6 repelling beads joined by 7 springs

Classical beads a to f move in three dimensions. Each of the springs ab, ac, bc, bd, de, df, ef has the energy r²/2, and each of the 15 pairs of beads adds 1/r², r being their distance. Springs can cross. Enclose the lowest energy E₀.

Bounds are rounded outwards (lower ones down, upper ones up), the best c down, and energies in other dimensions up. Gaps come from the printed bounds.

For any w > 0, 1/r² ≥ m(w) − wr²/2 with m = √(2w), and equality at w = 2/r⁴. Giving each pair a weight w leaves Σ m(w) plus a quadratic form in the positions, with the matrix Ω = L − L(w), where L is the springs' graph Laplacian and L(w) that of the weights. So Ω ⪰ 0 proves E₀ ≥ Σ m(w).

Equal weights. The degrees are 2, 3, 2, 3, 2, 2, and det(λ − L) = λ(λ − 3)³(λ² − 5λ + 2). Its lowest nonzero root, 0.43845, must cover the eigenvalue 6w of L(w), so w = 0.07307 (rounded down) and E₀ ≥ 5.73.

Paths. There are 7, 4, 4 pairs at graph distances D = 1, 2, 3. Try w = c/D⁴. By Cauchy–Schwarz a pair's r² is at most D times the sum of r² along a shortest path, so it loads each spring there by c/D³, shared equally among such paths. The loads, divided by c, are
bd: 1 + 4/8 + 4/27 = 1.6481
ab bc de df: 1 + 1/8 + 2/27 = 1.1991
ac ef: 1
Loads up to 1 keep Ω ⪰ 0, so c ≈ 0.607. The unrounded c gives m ≈ 1.1016, 0.2754, 0.1224 and E₀ ≥ 9.30. Testing Ω directly allows c = 0.7124, for 10.07.

Free weights. E is convex in the Gram matrix of the beads, so its minimum in 5 dimensions is easy to find, and its unrounded distances give the best w, here rounded down.
pairs | D | r | w | m
ab bc de df | 1 | 1.249 | 0.822 | 1.2822
ac ef | 1 | 1.174 | 1.05 | 1.4491
bd | 1 | 1.382 | 0.548 | 1.0469
ad be bf cd | 2 | 2.553 | 0.0471 | 0.3069
ae af ce cf | 3 | 3.681 | 0.0108 | 0.1470
Ω has the diagonal 0.059, 0.714, 0.059, 0.714, 0.059, 0.059, and exact elimination finds only the positive pivots 0.06, 0.179, 0.01, 0.008, 0.005. So E₀ ≥ 10.889. Weights of 14 digits (<0.01 s) give 10.900863, and with the best of 150 descents in 3D,
10.900863 ≤ E₀ ≤ 10.900864.

Relative to the upper bound, the gap is 47% with equal weights, 15% with paths, 7.6% with the best c and under 0.0001% with free weights. The relaxed optimum spans 3 dimensions (numerically), with Σx² = 13.8, 0.689, 0.689 along its principal axes. The best energies found in 1D (12.6706) and in 2D (10.9017) obey the same bound.